Valence bonds for a Heisenberg magnet on a bow tie

Site i has spin sᵢ and spin vector Sᵢ (ħ = 1). Enclose the lowest level E₀ of total spin 1/2, for
  (a) H = S₁·S₂ + 4S₁·S₃ + 4S₂·S₃ + 4S₃·S₄ + 4S₃·S₅ + S₄·S₅, with all spins 1/2
  (b) H = 4S₁·S₂ + 4S₁·S₃ + S₂·S₃ + S₃·S₄ + 4S₃·S₅ + 4S₄·S₅, with all spins 1/2
  (c) H = S₁·S₂ + S₁·S₃ + 2S₂·S₃ + 2S₃·S₄ + 2S₃·S₅ + 2S₄·S₅, with all spins 1/2

Bounds, including those on percentages, are rounded outwards (lower ones down, upper ones up). Percentages come from the rounded numbers as printed.

(a) Let (i j) be the singlet ↑ᵢ↓ⱼ − ↓ᵢ↑ⱼ, and let the unpaired spin point up. A basis is a = (1 2)(3 4), b = (2 3)(4 5), c = (1 2)(4 5), d = (1 4)(2 3), e = (2 5)(3 4). The operator Tᵢⱼ = ½ − 2Sᵢ·Sⱼ is 1 minus the swap, and crossed bonds reduce by (1 3)(2 4) = (1 2)(3 4) + (1 4)(2 3) and (1 3)↑₂ = (1 2)↑₃ + (2 3)↑₁. It turns a, b, c, d, e into
  T₁₂: 2a, −c, 2c, −a, −a
  T₁₃: a + d, b + c, b + c, a + d, −a − b − c − d
  T₂₃: −d, 2b, −b, 2d, −b
  T₃₄: 2a, −e, −a, −a, 2e
  T₃₅: a + c, b + e, a + c, −a − b − c − e, b + e
  T₄₅: −c, 2b, 2c, −b, −b
Here H = 9/2 + K/2 with K = −T₁₂ − 4T₁₃ − 4T₂₃ − 4T₃₄ − 4T₃₅ − T₄₅, and
  Ka = −18a − 3c
  Kb = −18b − 3c
  Kc = −12c
  Kd = 5a + 5b + 4c − 12d + 4e
  Ke = 5a + 5b + 4c + 4d − 12e

The characteristic polynomial is x⁵ + 72x⁴ + 2036x³ + 28176x² + 190080x + 497664 = (x + 8)(x + 12)(x + 16)(x + 18)². The lowest root is −18. Hence E₀ = −9/2 = −4.5. The best single pairing, (1 2)(3 5), has −15/4, so resonance supplies about 17% of E₀. An eigenvector is −a + b.

(b) Here H = 9/2 + K/2 with K = −4T₁₂ − 4T₁₃ − T₂₃ − T₃₄ − 4T₃₅ − 4T₄₅, and
  Ka = −18a − 3d
  Kb = −18b − 3e
  Kc = −3a − 3b − 24c
  Kd = 5a + 8b + 4c − 6d + 4e
  Ke = 8a + 5b + 4c + 4d − 6e

The characteristic polynomial is x⁵ + 72x⁴ + 1958x³ + 24792x² + 143289x + 295488 = (x + 9)(x + 19)(x³ + 44x² + 555x + 1728). At x = −23.55 − u, x³ + 44x² + 555x + 1728 is −(u³ + 26.65u² + 146.4075u + 0.628…), which has no zero for u ≥ 0, and at x = −23.54 it has the other sign, about 0.83. The factor x + 19 vanishes at −19 and x + 9 vanishes at −9. So the lowest root lies between −23.55 and −23.54. Hence −7.275 ≤ E₀ ≤ −7.27. The best single pairing, (1 3)(4 5), has −6, so resonance supplies between 17% and 18% of E₀.

(c) Here H = 5/2 + K/2 with K = −T₁₂ − T₁₃ − 2T₂₃ − 2T₃₄ − 2T₃₅ − 2T₄₅, and
  Ka = −9a + d
  Kb = −11b
  Kc = b − 9c
  Kd = 4a + 4b + 2c − 5d + 2e
  Ke = 2a + 3b + c + d − 6e

The characteristic polynomial is x⁵ + 40x⁴ + 622x³ + 4664x² + 16657x + 22176 = (x + 7)(x + 9)(x + 11)(x² + 13x + 32). The factor x² + 13x + 32 first vanishes at −13/2 − √41/2 ≈ −9.70. The lowest root is −11. Hence E₀ = −3. The best single pairing, (2 3)(4 5), has −3, and is exact.